Uncertainty principles compared for a quadratic-plus-octic potential in five dimensions

(a) A particle in five dimensions has H = −∇² + V with V = r⁸/2 − r²/2 (ħ²/2m = 1). E₀ is its lowest energy. Find which inequalities for the kinetic energy T bound E₀, and how well.
(b) As in (a), with V = r⁸/2 − r².
(c) As in (a), with V = r⁸/2 − 4r².

Bounds are rounded outwards (lower ones down, upper ones up). Gaps and percentages come from the rounded numbers as printed.

(a) The ground state has no node, so work among radial states. Here ∇²ψ = ψ″ + 4ψ′/r, with weight r⁴.

The radial field r^q has divergence (q + 4)r^(q − 1), so Cauchy–Schwarz gives 4T⟨r^(2q)⟩ ≥ (q + 4)²⟨r^(q − 1)⟩². The power means ⟨r^k⟩^(1/k) grow with k.

Hardy, q = −1. T ≥ (9/4)⟨1/r²⟩, so H ≥ U = r⁸/2 − r²/2 + 9/(4r²), and
  r²(U − 13/6) = r¹⁰/2 − r⁴/2 − 13r²/6 + 9/4 = (r² − 1)²(r⁶/2 + r⁴ + 3r²/2 + 1/6) + (4/3)(r² − 5/4)² ≥ 0
gives E₀ ≥ 13/6 > 2.16.

Coulomb, q = 0. With s = 1/⟨1/r⟩, T ≥ 4/s². But ⟨r²⟩ ≥ s² points the wrong way for −r²/2, so the minimum of s⁸/2 − s²/2 + 4/s², about 3.769, is not shown to be a bound.

Heisenberg, q = 1. With s = √⟨r²⟩, T ≥ 25/(4s²), while ⟨r⁸⟩ ≥ s⁸ and ⟨r²⟩ = s². So ⟨H⟩ ≥ F = s⁸/2 − s²/2 + 25/(4s²), and
  s²(F − 11/2) = s¹⁰/2 − s⁴/2 − 11s²/2 + 25/4 = s²(s² − 4/3)²(s⁴/2 + 4s²/3 + 8/3) + (229/54)(s² − 553/458)² + 3341/49464 ≥ 0
gives E₀ ≥ 11/2 = 5.5.

Upper bound. The mean energy of any trial state is at least E₀. The state ψ = e^(−ar²/2) has ⟨rⁿ⁺²⟩/⟨rⁿ⟩ = (n + 5)/(2a), and kinetic energy 5a/2. So ⟨H⟩ = 5a/2 + 3465/(32a⁴) − 5/(4a), which has a minimum near a = 2.77, and a = 3 gives E₀ ≤ 15/2 + 385/288 − 5/12 = 2425/288 < 8.43.

A more flexible state does better. Take ψ = (1 + 2r²)φ with φ = e^(−15r²/8), so that ψ′/φ = r/4 − 15r³/2. Averaging over the normalized φ², ⟨rⁿ⁺²⟩/⟨rⁿ⟩ = 2(n + 5)/15, so ⟨r²⟩ = 2/3, ⟨r⁴⟩ = 28/45, ⟨r⁶⟩ = 56/75, ⟨r⁸⟩ = 1232/1125, ⟨r¹⁰⟩ = 32032/16875 and ⟨r¹²⟩ = 64064/16875. Then
  norm = ⟨4r⁴ + 4r² + 1⟩ = 112/45 + 8/3 + 1 = 277/45
  kinetic = ⟨225r⁶/4 − 15r⁴/4 + r²/16⟩ = 42 − 7/3 + 1/24 = 953/24
  potential = ⟨2r¹² + 2r¹⁰ + r⁸/2 − 2r⁶ − 2r⁴ − r²/2⟩ = 128128/16875 + 64064/16875 + 616/1125 − 112/75 − 56/45 − 1/3 = 5541/625
and E₀ ≤ (953/24 + 5541/625)/(277/45) < 7.90.

So 5.50 ≤ E₀ ≤ 7.90, a gap of 30% of the zero-point energy (7.97). Numerically (uncertified) E₀ ≈ 7.733. On the same scale the lower bounds 2.16 and 5.50 miss it by 70% and 28%, and the upper bounds 8.43 and 7.90 by 8.7% and 2.1%.

(b) Hardy, q = −1. T ≥ (9/4)⟨1/r²⟩, so H ≥ U = r⁸/2 − r² + 9/(4r²), and
  r²(U − 13/8) = r¹⁰/2 − r⁴ − 13r²/8 + 9/4 = (r² − 9/8)²(r⁶/2 + 9r⁴/8 + 152r²/81 + 16/9) + 227r⁶/10368 + 95r⁴/4608 ≥ 0
gives E₀ ≥ 13/8 > 1.62.

Coulomb, q = 0. With s = 1/⟨1/r⟩, T ≥ 4/s². But ⟨r²⟩ ≥ s² points the wrong way for −r², so the minimum of s⁸/2 − s² + 4/s², about 3.166, is not shown to be a bound.

Heisenberg, q = 1. With s = √⟨r²⟩, T ≥ 25/(4s²), while ⟨r⁸⟩ ≥ s⁸ and ⟨r²⟩ = s². So ⟨H⟩ ≥ F = s⁸/2 − s² + 25/(4s²), and
  s²(F − 49/10) = s¹⁰/2 − s⁴ − 49s²/10 + 25/4 = (s² − 4/3)²(s⁶/2 + 4s⁴/3 + 8s²/3 + 74/27) + (s² − 7/6)² + s²/810 + 4/243 ≥ 0
gives E₀ ≥ 49/10 = 4.9.

Upper bound. The state ψ = e^(−ar²/2) has ⟨rⁿ⁺²⟩/⟨rⁿ⟩ = (n + 5)/(2a), and kinetic energy 5a/2. So ⟨H⟩ = 5a/2 + 3465/(32a⁴) − 5/(2a), which has a minimum near a = 2.73, and a = 3 gives E₀ ≤ 15/2 + 385/288 − 5/6 = 2305/288 < 8.01.

A more flexible state does better. Take ψ = (1 + 5r²/2)φ with φ = e^(−15r²/8), so that ψ′/φ = 5r/4 − 75r³/8. Averaging over the normalized φ², ⟨rⁿ⁺²⟩/⟨rⁿ⟩ = 2(n + 5)/15, so ⟨r²⟩ = 2/3, ⟨r⁴⟩ = 28/45, ⟨r⁶⟩ = 56/75, ⟨r⁸⟩ = 1232/1125, ⟨r¹⁰⟩ = 32032/16875 and ⟨r¹²⟩ = 64064/16875. Then
  norm = ⟨25r⁴/4 + 5r² + 1⟩ = 35/9 + 10/3 + 1 = 74/9
  kinetic = ⟨5625r⁶/64 − 375r⁴/16 + 25r²/16⟩ = 525/8 − 175/12 + 25/24 = 625/12
  potential = ⟨25r¹²/8 + 5r¹⁰/2 + r⁸/2 − 25r⁶/4 − 5r⁴ − r²⟩ = 8008/675 + 16016/3375 + 616/1125 − 14/3 − 28/9 − 2/3 = 29404/3375
and E₀ ≤ (625/12 + 29404/3375)/(74/9) < 7.40.

So 4.90 ≤ E₀ ≤ 7.40, a gap of 32% of the zero-point energy (7.82). Numerically (uncertified) E₀ ≈ 7.222. On the same scale the lower bounds 1.62 and 4.90 miss it by 72% and 30%, and the upper bounds 8.01 and 7.40 by 10% and 2.3%.

(c) Hardy, q = −1. T ≥ (9/4)⟨1/r²⟩, so H ≥ U = r⁸/2 − 4r² + 9/(4r²), and
  r²(U + 13/6) = r¹⁰/2 − 4r⁴ + 13r²/6 + 9/4 = r²(r² − 4/3)²(r⁴/2 + 4r²/3 + 8/3) + (20/27)(r² − 139/80)² + 119/8640 ≥ 0
gives E₀ ≥ −13/6 > −2.17.

Coulomb, q = 0. With s = 1/⟨1/r⟩, T ≥ 4/s². But ⟨r²⟩ ≥ s² points the wrong way for −4r², so the minimum of s⁸/2 − 4s² + 4/s², about −0.8324, is not shown to be a bound.

Heisenberg, q = 1. With s = √⟨r²⟩, T ≥ 25/(4s²), while ⟨r⁸⟩ ≥ s⁸ and ⟨r²⟩ = s². So ⟨H⟩ ≥ F = s⁸/2 − 4s² + 25/(4s²), and
  s²(F − 21/32) = s¹⁰/2 − 4s⁴ − 21s²/32 + 25/4 = (s² − 3/2)²(s⁶/2 + 3s⁴/2 + 27s²/8 + 11/4) + 1/16 ≥ 0
gives E₀ ≥ 21/32 > 0.65.

Upper bound. The state ψ = e^(−ar²/2) has ⟨rⁿ⁺²⟩/⟨rⁿ⟩ = (n + 5)/(2a), and kinetic energy 5a/2. So ⟨H⟩ = 5a/2 + 3465/(32a⁴) − 10/a, which has a minimum near a = 2.55, and a = 3 gives E₀ ≤ 15/2 + 385/288 − 10/3 = 1585/288 < 5.51.

A more flexible state does better. Take ψ = (1 + 7r²/2)φ with φ = e^(−7r²/4), so that ψ′/φ = 7r/2 − 49r³/4. Averaging over the normalized φ², ⟨rⁿ⁺²⟩/⟨rⁿ⟩ = (n + 5)/7, so ⟨r²⟩ = 5/7, ⟨r⁴⟩ = 5/7, ⟨r⁶⟩ = 45/49, ⟨r⁸⟩ = 495/343, ⟨r¹⁰⟩ = 6435/2401 and ⟨r¹²⟩ = 96525/16807. Then
  norm = ⟨49r⁴/4 + 7r² + 1⟩ = 35/4 + 5 + 1 = 59/4
  kinetic = ⟨2401r⁶/16 − 343r⁴/4 + 49r²/4⟩ = 2205/16 − 245/4 + 35/4 = 1365/16
  potential = ⟨49r¹²/8 + 7r¹⁰/2 + r⁸/2 − 49r⁶ − 28r⁴ − 4r²⟩ = 96525/2744 + 6435/686 + 495/686 − 45 − 20 − 20/7 = −61955/2744
and E₀ ≤ (1365/16 − 61955/2744)/(59/4) < 4.26.

So 0.65 ≤ E₀ ≤ 4.26, a gap of 47% of the zero-point energy (7.70). Numerically (uncertified) E₀ ≈ 3.924. On the same scale the lower bounds −2.17 and 0.65 miss it by 79% and 43%, and the upper bounds 5.51 and 4.26 by 21% and 4.4%.